The best order of 5 unequal parallel dipoles in a linear harmonic trap

5 classical particles move on the x axis: 1 of kind A (moment q = 1, trap energy 0.5x²), 2 of kind B (moment q = 4, trap energy 2x²), 1 of kind C (moment q = 6, trap energy 3x²) and 1 of kind D (moment q = 9, trap energy 4.5x²). A pair at distance r adds qq′/r³. Find the order in the ground state, and enclose its energy E₀.

Bounds, including the cost of other orders, are rounded outwards (lower ones down, upper ones up), and the closest rival's energy down and its slack up. Percentages come from the printed bounds.

Clusters first. Write each trap energy as kx²/2. The k total 24, so Lagrange's identity bounds the trap energy below by Σ_pairs kk′r²/48, and each pair can be minimized alone.
pair | number | energy | best r | minimum
AB | 2 | (1/12)r² + 4/r³ | 2.352 | 0.7684
AC | 1 | (1/8)r² + 6/r³ | 2.352 | 1.1526
AD | 1 | (3/16)r² + 9/r³ | 2.352 | 1.7290
BB | 1 | (1/3)r² + 16/r³ | 2.352 | 3.0737
BC | 2 | (1/2)r² + 24/r³ | 2.352 | 4.6105
BD | 2 | (3/4)r² + 36/r³ | 2.352 | 6.9158
CD | 1 | (9/8)r² + 54/r³ | 2.352 | 10.3737
So E₀ ≥ 40.91. The sum of a triple's three such pair energies has the minimum (certified as below) ABB 5.458 (×1), ACB 7.444 (×2), ADB 10.379 (×2), ADC 14.644 (×1), BCB 15.583 (×1), BDB 20.481 (×1), BDC 27.044 (×2). Each pair lies in 3 triples, and dividing the total by 3 gives E₀ ≥ 48.63. The 5 clusters of 4, divided by 3, give 56.85.

In a fixed order each pair energy is convex in x′ − x, so it lies above its tangent at trial positions, a constant force 3qq′/r⁴. The particles then decouple. With G the net force on one from the others, minimizing kx²/2 − Gx gives E ≥ E_trial − Σ (kx − G)²/(2k) for that whole order. Take ABDCB at −3.69, −2.32, −0.59, 1.17, 2.8. For each later particle, a row gives the distance, the pair energy and the force on that particle.
A₁ | 1.37, 1.5556, 3.4064 | 3.1, 0.3021, 0.2924 | 4.86, 0.05227, 0.0323 | 6.49, 0.01463, 0.0068
B₂ | 1.73, 6.95287, 12.057 | 3.49, 0.56459, 0.4853 | 5.12, 0.11921, 0.0698
D₃ | 1.76, 9.90503, 16.8836 | 3.39, 0.92407, 0.8178
C₄ | 1.63, 5.54177, 10.1996
particle | G | kx | slack
A₁ | −3.7379 | −3.69 | 0.00115
B₂ | −9.2057 | −9.28 | 0.000690
D₃ | −5.352 | −5.31 | 9.80×10⁻⁵
C₄ | 7.2016 | 7.02 | 0.00275
B₅ | 11.094 | 11.2 | 0.00140
The rows' pair energies sum to 1.9246 + 7.63667 + 10.8291 + 5.54177, and the trap adds 38.92600. The minimum for ABDCB is therefore in [64.8520, 64.8582].

trial for ABDCB | lower | upper | gap/E₀
equal spacing 1.6 from −3.7, matched to the equilibrium | 52 | 67 | 23%
equilibrium rounded to 0.1 | 63.92 | 64.92 | 1.5%
equilibrium rounded to 0.01 | 64.8520 | 64.8582 | 0.0096%
equilibrium rounded to 0.001 | 64.85751 | 64.85769 | 0.00028%
Measured from the final upper bound, the cluster bounds leave 37%, 25% and 12%.

The closest rival, ABCDB, taken at −3.79, −2.43, −0.87, 0.88, 2.69, has the unbalanced forces −0.029, 0.101, −0.096, 0.247, −0.172, so it can't go below its energy less its slack, 65.266 − 0.010 = 65.256. Certifying all 30 orders (up to reflection) at their equilibria, in interval arithmetic, took 0.05 s. The table has the lowest 14 and the highest two.
rank | order | spacings | E, at least
1 | ABDCB | 1.37, 1.73, 1.76, 1.63 | 64.85767
2 | ABCDB | 1.36, 1.56, 1.75, 1.80 | 65.265
3 | ACDBB | 1.53, 1.82, 1.62, 1.47 | 65.89
4 | ACBDB | 1.51, 1.49, 1.59, 1.80 | 67.08
5 | ABBDC | 1.35, 1.41, 1.60, 1.86 | 67.24
6 | ABDBC | 1.37, 1.72, 1.60, 1.53 | 67.27
7 | BADCB | 1.10, 1.29, 1.75, 1.62 | 67.73
8 | ADCBB | 1.70, 1.75, 1.46, 1.45 | 68.35
9 | BACDB | 1.08, 1.15, 1.74, 1.80 | 68.48
10 | ADBCB | 1.69, 1.60, 1.44, 1.60 | 69.02
11 | BCADB | 1.60, 1.09, 1.20, 1.79 | 69.65
12 | BBDAC | 1.46, 1.61, 1.25, 1.16 | 70.10
13 | BADBC | 1.10, 1.28, 1.59, 1.53 | 70.19
14 | ABBCD | 1.35, 1.39, 1.44, 1.77 | 70.60
29 | CBBAD | 1.49, 1.27, 0.96, 1.19 | 78.82
30 | CBABD | 1.48, 0.94, 0.93, 1.57 | 79.79
The first equilibrium's energy is at most 64.85768. So 64.85767 ≤ E₀ ≤ 64.85768, and the ground state is ABDCB. Any inequivalent order costs at least 0.40 more, about 0.62% of E₀.